Building the Kantorovich potential of five electrons on 10 sites of a triangular lattice

A finite lattice model has five electrons, at most one per site. Along two unit vectors at 60°, the sites are A (1,0), B (2,0), C (3,0), D (1,1), E (2,1), F (3,1), G (0,2), H (1,2), J (2,2), K (1,3):

  A B C
   D E F
  G H J
     K

The Coulomb pair energy 100/r is rounded to w = 100, 58, 50, 38, 33 at squared distances r² = 1, 3, 4, 7, 9. The mean occupations are ρ = A 0.95, B 0.55, C 0.2, D 0.7, E 0.45, F 0.15, G 0.45, H 0.95, J 0.3, K 0.3. A plan is a mixture of configurations (lists of occupied sites) with these means, and V is the least mean repulsion of any plan. No quantum state with these occupations has less.

The pair energies are
    B   C   D   E   F   G   H   J   K
A 100  50 100  58  38  58  50  38  33
B     100 100 100  58  50  58  50  38
C          58 100 100  38  50  58  38
D             100  50 100 100  58  50
E                 100  58 100 100  58
F                      38  58 100  50
G                         100  50  58
H                             100 100
J                                 100

Given any potential u on the sites, call a configuration's repulsion minus its sum of u its net energy. If c is the lowest of the 252 net energies, averaging gives V ≥ c + Σ u_i ρ_i. Start from the Hartree potential Σ_{j≠i} w_ij ρ_j, rounded: u = A 262, B 343, C 297, D 387, E 384, F 285, G 319, H 318, J 323, K 280. The lowest is BDFGK, with c = 592 − 343 − 387 − 285 − 319 − 280 = −1022, so V ≥ −1022 + 1609.95 = 587.95.

If every lowest configuration has at most k electrons in a set S, but ρ(S) > k, raising u on S by δ gains δ(ρ(S) − k), until a fuller configuration ties. Each step scans many sets for an S with a large gain. It lists the configurations that are lowest, then one that ties with them soonest and its present net energy. A site written twice counts double, and is raised by 2δ.
1. S = H has ρ = 0.95 but gets none from BDFGK. BDFHK has 1 there, at 662 − 343 − 387 − 285 − 318 − 280 = −951, so δ = 71. Now u = (262, 343, 297, 387, 384, 285, 319, 389, 323, 280), c = −1022, V ≥ 655.4.
2. S = ADEH has ρ = 3.05 but gets at most 2 from BDFGK, BDFHK. ACDHJ has 3 there, at 662 − 262 − 297 − 387 − 389 − 323 = −996, so δ = 26. Now u = (288, 343, 297, 413, 410, 285, 319, 415, 323, 280), c = −1074, V ≥ 682.7.
3. S = AB has ρ = 1.5 but gets 1 from ACDHJ, BDFHK. ABEGH has 2 there, at 732 − 288 − 343 − 410 − 319 − 415 = −1043, so δ = 31. Now u = (319, 374, 297, 413, 410, 285, 319, 415, 323, 280), c = −1105, V ≥ 698.2.
4. S = ADEFGJK has ρ = 3.3 but gets 3 from ABEGH, ACDHJ, BDFHK. ABEGK has 4 there, at 611 − 319 − 374 − 410 − 319 − 280 = −1091, so δ = 14. Now u = (333, 374, 297, 427, 424, 299, 333, 415, 337, 294), c = −1147, V ≥ 702.4.
5. S = ABD has ρ = 2.2 but gets 2 from ABEGH, ABEGK, ACDHJ, BDFHK. ABDFH has 3 there, at 712 − 333 − 374 − 427 − 299 − 415 = −1136, so δ = 11. Now u = (344, 385, 297, 438, 424, 299, 333, 415, 337, 294), c = −1169, V ≥ 704.6.
6. S = ADGH has ρ = 3.05 but gets at most 3 from ABDFH, ABEGH, ABEGK, ACDHJ, BDFHK. ADFGH has 4 there, at 692 − 344 − 438 − 299 − 333 − 415 = −1137, so δ = 32. Now u = (376, 385, 297, 470, 424, 299, 365, 447, 337, 294), c = −1265, V ≥ 706.2.
7. S = BCDGK has ρ = 2.2 but gets 2 from ABDFH, ABEGH, ACDHJ, ADFGH. ADEGK has 3 there, at 673 − 376 − 470 − 424 − 365 − 294 = −1256, so δ = 9. Now u = (376, 394, 306, 479, 424, 299, 374, 447, 337, 303), c = −1283, V ≥ 708.
8. S = ABDGHJK has ρ = 4.2 but gets 4 from ABDFH, ABEGH, ACDHJ, ADEGK, ADFGH. ABDHJ has 5 there, at 754 − 376 − 394 − 479 − 447 − 337 = −1279, so δ = 4. Now u = (380, 398, 306, 483, 424, 299, 378, 451, 341, 307), c = −1299, V ≥ 708.8.
9. S = EFHJK has ρ = 2.15 but gets 2 from ABDFH, ABDHJ, ABEGH, ACDHJ, ADEGK, ADFGH. ADEHK has 3 there, at 749 − 380 − 483 − 424 − 451 − 307 = −1296, so δ = 3. Now u = (380, 398, 306, 483, 427, 302, 378, 454, 344, 310), c = −1305, V ≥ 709.25.
10. S = BCDGHK has ρ = 3.15 but gets 3 from ABDFH, ABDHJ, ABEGH, ACDHJ, ADEGK, ADEHK, ADFGH. ACDHK has 4 there, at 629 − 380 − 306 − 483 − 454 − 310 = −1304, so δ = 1. Now u = (380, 399, 307, 484, 427, 302, 379, 455, 344, 311), c = −1308, V ≥ 709.4.
11. S = BCDEFGHJK has ρ = 4.05 but gets 4 from ABDFH, ABDHJ, ABEGH, ACDHJ, ACDHK, ADEGK, ADEHK, ADFGH. BDFGH has 5 there, at 712 − 399 − 484 − 302 − 379 − 455 = −1307, so δ = 1. Now u = (380, 400, 308, 485, 428, 303, 380, 456, 345, 312), c = −1312, V ≥ 709.45.
12. S = ABCEFFGHJJKK has ρ = 5.05 but gets 5 from ABDFH, ABDHJ, ABEGH, ACDHJ, ACDHK, ADEGK, ADEHK, ADFGH, BDFGH. ABFGH has 6 there, at 608 − 380 − 400 − 303 − 380 − 456 = −1311, so δ = 1. Now u = (381, 401, 309, 485, 429, 305, 381, 457, 347, 314), c = −1317, V ≥ 709.5.

The lowest configurations can now be mixed into ρ, and such a plan attains the bound:
probability | configuration | repulsion | sum of u
0.25 | ABEGH | 100 + 58 + 58 + 50 + 100 + 50 + 58 + 58 + 100 + 100 = 732 | 2049
0.2 | ABDHJ | 100 + 100 + 50 + 38 + 100 + 58 + 50 + 100 + 58 + 100 = 754 | 2071
0.15 | ADEHK | 100 + 58 + 50 + 33 + 100 + 100 + 50 + 100 + 58 + 100 = 749 | 2066
0.1 | ACDHJ | 50 + 100 + 50 + 38 + 58 + 50 + 58 + 100 + 58 + 100 = 662 | 1979
0.1 | ACDHK | 50 + 100 + 50 + 33 + 58 + 50 + 38 + 100 + 50 + 100 = 629 | 1946
0.05 | ABFGH | 100 + 38 + 58 + 50 + 58 + 50 + 58 + 38 + 58 + 100 = 608 | 1925
0.05 | ADEGK | 100 + 58 + 58 + 33 + 100 + 100 + 50 + 58 + 58 + 58 = 673 | 1990
0.05 | ADFGH | 100 + 38 + 58 + 50 + 50 + 100 + 100 + 38 + 58 + 100 = 692 | 2009
0.05 | BDFGH | 100 + 58 + 50 + 58 + 50 + 100 + 100 + 38 + 58 + 100 = 712 | 2029
Hence V = 0.25·732 + 0.2·754 + 0.15·749 + 0.1·662 + 0.1·629 + 0.05·608 + 0.05·673 + 0.05·692 + 0.05·712 = 709.5, which is 95.07 below the mean field, Σ_{i<j} w_ij ρ_i ρ_j ≈ 804.57. Relative to that 95.07, the gap was 128% initially, 12% after step 3, 3.5% after step 6, 0.26% after step 9 and 0.053% after step 11.

A state with this density exceeds V by its mean net energy above c. The next configurations are ABGHJ (4 above), ADFHK (4 above), ABDHK (8 above), ACDGH (8 above), ADEGH (8 above) and BDGHJ (12 above). So any state with this density, quantum or classical, whose repulsion is at most 709.9 has at least 90% of its probability on the ten lowest ones.